Casimir bounds for Cr₄Fe as a centred tetrahedron

Sites 1, 2, 3, 4 are Cr³⁺ (s = 3/2); site 5 is Fe³⁺ (s = 5/2). H = Σ J Sᵢ·Sⱼ over 10 bonds (model values, cm⁻¹):
J = 10 on 1–2, 1–3, 1–4, 2–3, 2–4, 3–4
J = −4 on 1–5, 2–5, 3–5, 4–5
Bound E₀, the lowest of its 1536 energies, by splitting H into solvable pieces.

Bounds are rounded outwards (lower ones down, upper ones up). Gaps come from the printed bounds.

If H is a sum of pieces, E₀ is at least the sum of their lowest eigenvalues. S(A) sums the spins on the sites A, so S(A)² = Σ s(s+1) + 2Σ Sᵢ·Sⱼ. Two such spins of sizes a and b, coupled to c (written a ⊗ b → c), have S(A)·S(B) = [c(c+1) − a(a+1) − b(b+1)]/2. Images are under the 24 symmetries generated by (3 4), (1 2) and (2 3).

Minimizing each bond, E₀ ≥ −6×10×(3/2)×(3/2 + 1) − 4×4×(3/2)×(5/2) = −285. That would need S₁·S(2,3,4) = −3×3.75 = −11.25, below its minimum −8.25.

A star is a site with some of its neighbours. A linear program shares the couplings among stars:
  5 S₁·S(2,3,4) ≥ −5×(3/2)×(9/2 + 1) = −41.25; likewise S₂·S(1,3,4), S₃·S(1,2,4) and S₄·S(1,2,3)
  −4 S₁·S₅ ≥ −4×(3/2)×(5/2) = −15; likewise S₂·S₅, S₃·S₅ and S₄·S₅
Pairs in several pieces get their full J: 2×5 = 10 on 1–2 (and pairs equivalent by symmetry). So E₀ ≥ −4×41.25 − 4×15 = −225. No weights do better: ⟨Sᵢ·Sⱼ⟩ = −2.75 on 1–2, 1–3, 1–4, 2–3, 2–4, 3–4; 3.75 on 1–5, 2–5, 3–5, 4–5 obeys all such inequalities at this energy. But it makes S(1,2,3,4)² = 15 + 2×(−6×2.75) = −18, below its minimum 0.

Adding cliques:
  5 S(1,2,3,4)² ≥ 0
  −4 S₁·S₅ ≥ −4×(3/2)×(5/2) = −15; likewise S₂·S₅, S₃·S₅ and S₄·S₅
Subtract the squares' s(s+1) terms, 20×3.75 = 75. So E₀ ≥ −4×15 − 75 = −135. Bicliques such as S(1,2)·S(3,4,5) gain nothing.

S(A)², S(B)² and S(A)·S(B) commute, so mixed pieces are solvable too, bonded or not:
  −4 S₅·S(1,2,3,4) + 5 S(1,2,3,4)² is least at 5/2 ⊗ 1 → 7/2: −4×2.5 + 5×2 = 0
Subtract the squares' s(s+1) terms, 20×3.75 = 75. So E₀ ≥ −75.

Any state's mean energy bounds E₀ from above. A collinear state with 2, 3 down frustrates 1–4, 2–3, 2–5, 3–5 and gives −4×22.5 − 2×15 + 2×15 + 2×22.5 = −45. In a coupled state Sᵢ acts as gᵢS(A) (projection theorem), with g = 1 at first. Joining A to B adds the energy K times the product S(A)·S(B), where K = Σ J gᵢgⱼ over the bonds between them:
  Align S(1,4) to 3: g = 1/2, inner bonds 10×2.25 = 22.5.
  Align S(2,3) to 3: g = 1/2, inner bonds 10×2.25 = 22.5.
  S(1,4) with S(2,3), 3 ⊗ 3 → 0: product (0 − 12 − 12)/2 = −12, K = 4×10×(1/2)×(1/2) = 10, energy −120.
So E₀ ≤ 2×22.5 − 120 = −75, with S = 5/2 carried by S₅.

method | certified E₀ | relative gap to −75.000
10 bonds | ≥ −285.000 | 280%
+ 55 stars | ≥ −225.000 | 200%
+ 16 cliques | ≥ −135.000 | 80%
+ 25 bicliques | ≥ −135.000 | 80%
1 piece as above | ≥ −75.000 | 0
SDP, ⟨O†O⟩ ≥ 0 for O linear in the spins (2 moments, <0.1 s) | ≥ −82.001 | 9.3%
SDP, O quadratic (9 moments, <0.1 s) | ≥ −76.251 | 1.7%
collinear | ≤ −45.000 | 40%
coupled | ≤ −75.000 | 0

The bounds meet: E₀ = −75 cm⁻¹ exactly, and the coupled state minimizes every piece of the last split at once.